Testing the harmonic approximation for a quadratic-plus-cubic potential in four dimensions

(a) A particle in four dimensions has H = −∇² + V with V = 9r³ + r²/2 (ħ²/2m = 1). E₀ is its lowest energy. Let C be the estimate of E₀ from the harmonic approximation at the minimum of V. Prove or refute the claim E₀ ≥ C.
(b) E₀ is its lowest energy with angular momentum ℓ = 1. The rest is as in (a).
(c) E₀ is its lowest energy with angular momentum ℓ = 3. The rest is as in (a).

Bounds are rounded outwards (lower ones down, upper ones up), and in the proof C is rounded towards E₀. Gaps and percentages come from the rounded numbers as printed.

(a) The ground state has no node, so work among radial states. Here ∇²ψ = ψ″ + 3ψ′/r, with weight r³.

V is least at r = 0, where V ≈ (1/2)r², a 4-dimensional oscillator. So C = 4√(1/2) = 2√2 < 2.829.

For real W(r), integrating ‖ψ′ + Wψ‖² by parts gives H = A†A + U, with A = d/dr + W and U = V + div W − W², where div W = W′ + 3W/r (it is enough to treat ψ that vanish near r = 0). As A†A ≥ 0, E₀ ≥ inf U, and a number lies under U if the difference can be written with no negative term. With W = ar, U = 9r³ + (1/2 − a²)r² + 4a, and inf U is largest near a = 3.31. For W = 3r,
  div W = 12 and W² = 9r²
  U = 9r³ − 17r²/2 + 12
  U − 65/6 = 9r³ − 17r²/2 + 7/6 = (r − 2/3)²(9r + 3/2) + 2(r − 1/2)² ≥ 0
so E₀ ≥ 65/6 > 10.833. That exceeds C, so the claim is true here.

Upper bound. The mean energy of any trial state is at least E₀. The state ψ = e^(−a²r²/2) has ⟨rⁿ⁺²⟩/⟨rⁿ⟩ = (n + 4)/(2a²) and ⟨r⟩ = 3√π/(4a), and kinetic energy 2a². So ⟨H⟩ = 2a² + 135√π/(8a³) + 1/a², which has a minimum near a = 1.88, and a = 15/8 gives E₀ ≤ 225/32 + 64√π/25 + 64/225 < 11.854.

So 10.833 ≤ E₀ ≤ 11.854, a gap of 8.6% of the zero-point energy. Numerically (uncertified) E₀ ≈ 11.8229. On the same scale the lower bound misses it by 8.4%, and the upper by 0.26%. C ≈ 2.8284 lies below the numerical E₀ by 76% of that scale.

(b) Writing ψ = rYf(r), with Y a spherical harmonic, makes f a radial function in 6 dimensions, with ∇²f = f″ + 5f′/r and weight r⁵.

V is least at r = 0, where V ≈ (1/2)r², a 6-dimensional oscillator. So C = 6√(1/2) = 3√2 < 4.243.

For real W(r), integrating ‖f′ + Wf‖² by parts gives H = A†A + U, with A = d/dr + W and U = V + div W − W², where div W = W′ + 5W/r (it is enough to treat f that vanish near r = 0). With W = ar, U = 9r³ + (1/2 − a²)r² + 6a, and inf U is largest near a = 3.58. For W = 7r/2,
  div W = 21 and W² = 49r²/4
  U = 9r³ − 47r²/4 + 21
  U − 287/16 = 9r³ − 47r²/4 + 49/16 = (r − 7/8)²(9r + 4) + 7r/64 ≥ 0
so E₀ ≥ 287/16 > 17.937. That exceeds C, so the claim is true here.

Upper bound. The state f = e^(−a²r²/2) has ⟨rⁿ⁺²⟩/⟨rⁿ⟩ = (n + 6)/(2a²) and ⟨r⟩ = 15√π/(16a), and kinetic energy 3a². So ⟨H⟩ = 3a² + 945√π/(32a³) + 3/(2a²), which has a minimum near a = 1.94, and a = 39/20 gives E₀ ≤ 4563/400 + 8750√π/2197 + 200/507 < 18.862.

So 17.937 ≤ E₀ ≤ 18.862, a gap of 4.9% of the height above the bottom of the well. Numerically (uncertified) E₀ ≈ 18.8215. On the same scale the lower bound misses it by 4.7%, and the upper by 0.22%. C ≈ 4.2426 lies below the numerical E₀ by 77% of that scale.

(c) Writing ψ = r³Yf(r), with Y a spherical harmonic, makes f a radial function in 10 dimensions, with ∇²f = f″ + 9f′/r and weight r⁹.

V is least at r = 0, where V ≈ (1/2)r², a 10-dimensional oscillator. So C = 10√(1/2) = 5√2 < 7.08.

For real W(r), integrating ‖f′ + Wf‖² by parts gives H = A†A + U, with A = d/dr + W and U = V + div W − W², where div W = W′ + 9W/r (it is enough to treat f that vanish near r = 0). With W = ar, U = 9r³ + (1/2 − a²)r² + 10a, and inf U is largest near a = 3.96. For W = 4r,
  div W = 40 and W² = 16r²
  U = 9r³ − 31r²/2 + 40
  U − 265/8 = 9r³ − 31r²/2 + 55/8 = 9r(r − 7/6)² + (11/2)(r − 49/44)² + 19/352 ≥ 0
so E₀ ≥ 265/8 > 33.12. That exceeds C, so the claim is true here.

Upper bound. The state f = e^(−a²r²/2) has ⟨rⁿ⁺²⟩/⟨rⁿ⟩ = (n + 10)/(2a²) and ⟨r⟩ = 315√π/(256a), and kinetic energy 5a². So ⟨H⟩ = 5a² + 31185√π/(512a³) + 5/(2a²), which has a minimum near a = 2.02, and a = 2 gives E₀ ≤ 20 + 31185√π/4096 + 5/8 < 34.12.

So 33.12 ≤ E₀ ≤ 34.12, a gap of 2.9% of the height above the bottom of the well. Numerically (uncertified) E₀ ≈ 34.068. On the same scale the lower bound misses it by 2.8%, and the upper by 0.15%. C ≈ 7.071 lies below the numerical E₀ by 79% of that scale.